Second-order bounds on the dipole moment μ_y of proline

Proline, C₅H₉NO₂, has the SMILES OC(=O)C1CCCN1, whose order numbers its heavy atoms. The conformer taken has these (x, y, z) in Å: O1 (0.34, 1.18, −2.21), C2 (0, −0.09, −1.84), O3 (0.27, −1.05, −2.52), C4 (−0.78, −0.13, −0.52), C5 (−0.26, −1.28, 0.40), C6 (0.30, −0.55, 1.65), C7 (0.46, 0.90, 1.18), N8 (−0.71, 1.07, 0.31), H on O1 (0.79, 1.09, −3.07), H on C4 (−1.82, −0.31, −0.83), H on C5 (0.50, −1.86, −0.12), H on C5 (−1.07, −1.97, 0.66), H on C6 (−0.43, −0.59, 2.47), H on C6 (1.24, −0.99, 2.01), H on C7 (1.42, 1.03, 0.66), H on C7 (0.43, 1.63, 2.01), H on N8 (−0.65, 1.92, −0.25). Ĥ is the Coulomb Hamiltonian of 46 electrons (16 more are frozen) in 24 orbitals: 9a² 10a² 11a² 12a² 13a² 14a² 15a² 16a² 17a² 18a² 19a² 20a² 21a² 22a² 23a² 24a² 25a² 26a² 27a² 28a² 29a² 30a² 31a² of Hartree–Fock (RHF) in 6-31G, and the lowest of the 18 virtual combinations closest to the STO-3G space. Its rounded integrals define a finite-basis problem, not the continuum one. Energies are in Eh, with totals counted from E(RHF) = −398.572 Eh. The Fock levels are 9a −1.495 (37% on O1), 10a −1.388 (39% on O3), 11a −1.243 (42% on N8), 12a −1.040 (27% on C5), 13a −1.020 (24% on C4), 14a −0.887 (20% on H), 15a −0.811 (32% on H), 16a −0.790 (29% on H), 17a −0.722 (22% on O1), 18a −0.702 (43% on O3), 19a −0.689 (22% on H), 20a −0.648 (24% on H), 21a −0.630 (41% on O1), 22a −0.595 (30% on O1), 23a −0.564 (31% on H), 24a −0.532, 25a −0.526 (25% on H), 26a −0.503 (20% on C6), 27a −0.490 (30% on O3), 28a −0.482 (27% on H), 29a −0.478 (24% on O3), 30a −0.461 (30% on O3), 31a −0.372 (67% on N8) and 32a 0.220 (60% on C2). Percentages are uncertified weights of orbitals on atoms (all H together) and, below, of vectors in excitations i → a of the RHF determinant (only the largest are listed).

ψ is the lowest of 300 ¹A states (in C₁), and A is the dipole moment μ_y, Σqy over all charges q, about the centre of nuclear charge (in D). Operators are projected on these states. Enclose ⟨A⟩ in ψ with a width quadratic in the error of the trial states φ: the normalized Møller–Plesset wavefunctions through a given order. A sharp floor under the second level may be used. Bounds are rounded outwards. Widths are taken from the printed bounds; other table entries, intermediate steps and diagnostics use unrounded values.

As exceptions, shares of the width and ratios quoted in the text come from the printed numbers. The bound s on the sine of φ's angle to ψ is rounded up.

The one-electron matrix of A has the rounded eigenvalues −7.56, −7.04, −6.71, −5.58, −5.27, −4.93, −4.71, −4.55, −3.12, −2.47, −0.75, 0.45, 0.68, 1.29, 2.88, 2.96, 3.45, 3.99, 4.69, 5.06, 5.22, 6.72, 7.68, 8.9, and the frozen electrons add 1.48. Filling the unrounded ones from either end with 23 pairs gives A₋ = −13.8 ≤ A ≤ A₊ = 19.2. The second ¹A level (37% 30a → 32a), rounded down, is β = 0.220. A verified Cholesky factorization of Ĥ − β plus a rank-one term proves that only ψ lies below it (this step needs the whole matrix, and is not timed below). Let E and a be the means in φ, r = (Ĥ − E)φ, σ = ‖r‖ and f = (A − a)φ. By Temple and Eckart, the sine of φ's angle to ψ is at most s = σ/√(σ² + (β − E)²).

For x ⊥ φ, subtracting [Ĥ, |x⟩⟨φ| − |φ⟩⟨x|] from A leaves ⟨A⟩ unchanged since ψ is an eigenstate (the hypervirial theorem). In φ, the mean becomes a′ = a − 2⟨r, x⟩ and the spread ρ = ‖f − Kx‖, where K is Ĥ − E projected off φ. Splitting ψ along and across φ then puts ⟨A⟩ between a′ ∓ 2sρ + s²(A∓ − a′ ∓ 2σ‖x‖), and solving Kx ≈ f removes the term linear in s.

Order 3 has E = −0.0264 and σ = 0.01025, so s = 0.01025/√(0.01025² + 0.2464²) ≈ 0.0416. It has a = 0.7923, ‖f‖ = 3.470 and ⟨r, f⟩ = 0.0178. On f, K has mean 0.47177 and root mean square 0.48008, so the best multiple is x = (0.47177/0.48008²) f = 2.05 f, with ρ = 3.470×√(1 − (0.47177/0.48008)²) ≈ 0.643. With x minimizing ρ among m vectors f, Kf, …:
m | ms | ρ | ‖x‖ | a′ | 2sρ | lower | upper
0 | – | 3.47 | 0 | 0.7923 | 0.288 | 0.47 | 1.12
1 | 0.4 | 0.643 | 7.10 | 0.7194 | 0.0534 | 0.64 | 0.81
2 | 2 | 0.246 | 7.43 | 0.7110 | 0.0204 | 0.665 | 0.764
4 | 4 | 0.0569 | 7.51 | 0.7083 | 0.00473 | 0.678 | 0.746
8 | 7 | 0.00198 | 7.51 | 0.7082 | 0.000165 | 0.682 | 0.741
16 | 9 | 2.08×10⁻⁵ | 7.51 | 0.7082 | 1.73×10⁻⁶ | 0.682 | 0.741

At m = 8 the bounds are 0.7082 − 0.000165 − 0.00173×(14.51 + 0.15) and 0.7082 + 0.000165 + 0.00173×(18.49 + 0.15). The two terms in ρ are then 0.56% of the width, against 89% at m = 0. The last x is 42% 27a → 32a, 23% 29a → 32a and 12% 26a → 32a, and its largest contributions to a′ − a are −0.026 (27a → 32a), −0.020 (29a → 32a) and −0.0079 (21a 27a → 32a²).

Diagonalization gives 0.70837, from which these errors are counted. Each row uses the first m within 15% of its best width, and the last column divides its width by 0.347, the distance from RHF's 1.055 to the uncertified true 0.708 (A₋ or A₊ marks a bound no better than that):
φ | dimension | σ | s | error of a | of the last a′ | width at m = 0 | m used | lower | upper | relative width
RHF | 1 | 0.171 | 0.613 | 0.35 | 0.034 | 23 | 2 | −7 | 10 | 49
order 1 | 300 | 0.0549 | 0.221 | 0.31 | −0.00046 | 4.8 | 4 | −0.1 | 1.7 | 5.2
order 2 | 300 | 0.0231 | 0.0938 | 0.17 | −0.00065 | 1.7 | 4 | 0.56 | 0.89 | 0.95
order 3 | 300 | 0.0102 | 0.0416 | 0.084 | −0.00020 | 0.65 | 8 | 0.682 | 0.741 | 0.17
order 4 | 300 | 0.00448 | 0.0182 | 0.038 | −4.7×10⁻⁵ | 0.27 | 8 | 0.703 | 0.715 | 0.035
order 6 | 300 | 0.000762 | 0.00310 | 0.0062 | −1.5×10⁻⁶ | 0.044 | 8 | 0.70821 | 0.70856 | 0.0010

From order 1 to order 6, s falls 71-fold, the plain width 110-fold and the corrected one 5100-fold. The RHF value, 1.0554796, is first excluded by order 2, and order 6 proves that correlation in this space lowers ⟨A⟩ by 0.34691 to 0.34727 D. ⟨A⟩ is positive, as order 2 is the first to prove. Of the uncertified shift, −0.347, changes of occupation (chiefly 19a −0.003, 21a −0.012, 27a −0.016, 29a −0.014 and 32a +0.054) supply 0.040. The other −0.387 is off-diagonal, A_pq times the density matrix, with its largest terms from 27a–32a (2×1.78×(−0.0317) ≈ −0.11), 29a–32a (2×1.27×(−0.0353) ≈ −0.090) and 21a–27a (2×3.37×(−0.0127) ≈ −0.086).

Changing C2–O3 from 1.21 Å (moving its two sides rigidly), with new orbitals, order 6 gives:
C2–O3 | RHF | range | s | m | ρ | a′ | lower | upper
1.10 Å | 0.5 | [−14.3, 18.7] | 0.0018 | 8 | 0.0017 | 0.26779 | 0.26774 | 0.26786
1.40 Å | 1.93 | [−13.3, 19.7] | 0.0074 | 8 | 0.0036 | 1.3719 | 1.3710 | 1.3730
1.60 Å | 2.57 | [−13.6, 19.4] | 0.0052 | 16 | 5.5×10⁻⁵ | 2.25112 | 2.25070 | 2.25158
1.90 Å | 2.55 | [−14.9, 18.2] | 0.0027 | 16 | 0.00013 | 2.70515 | 2.70502 | 2.70526

So ⟨A⟩ rises at each step from 1.10 Å to 1.90 Å.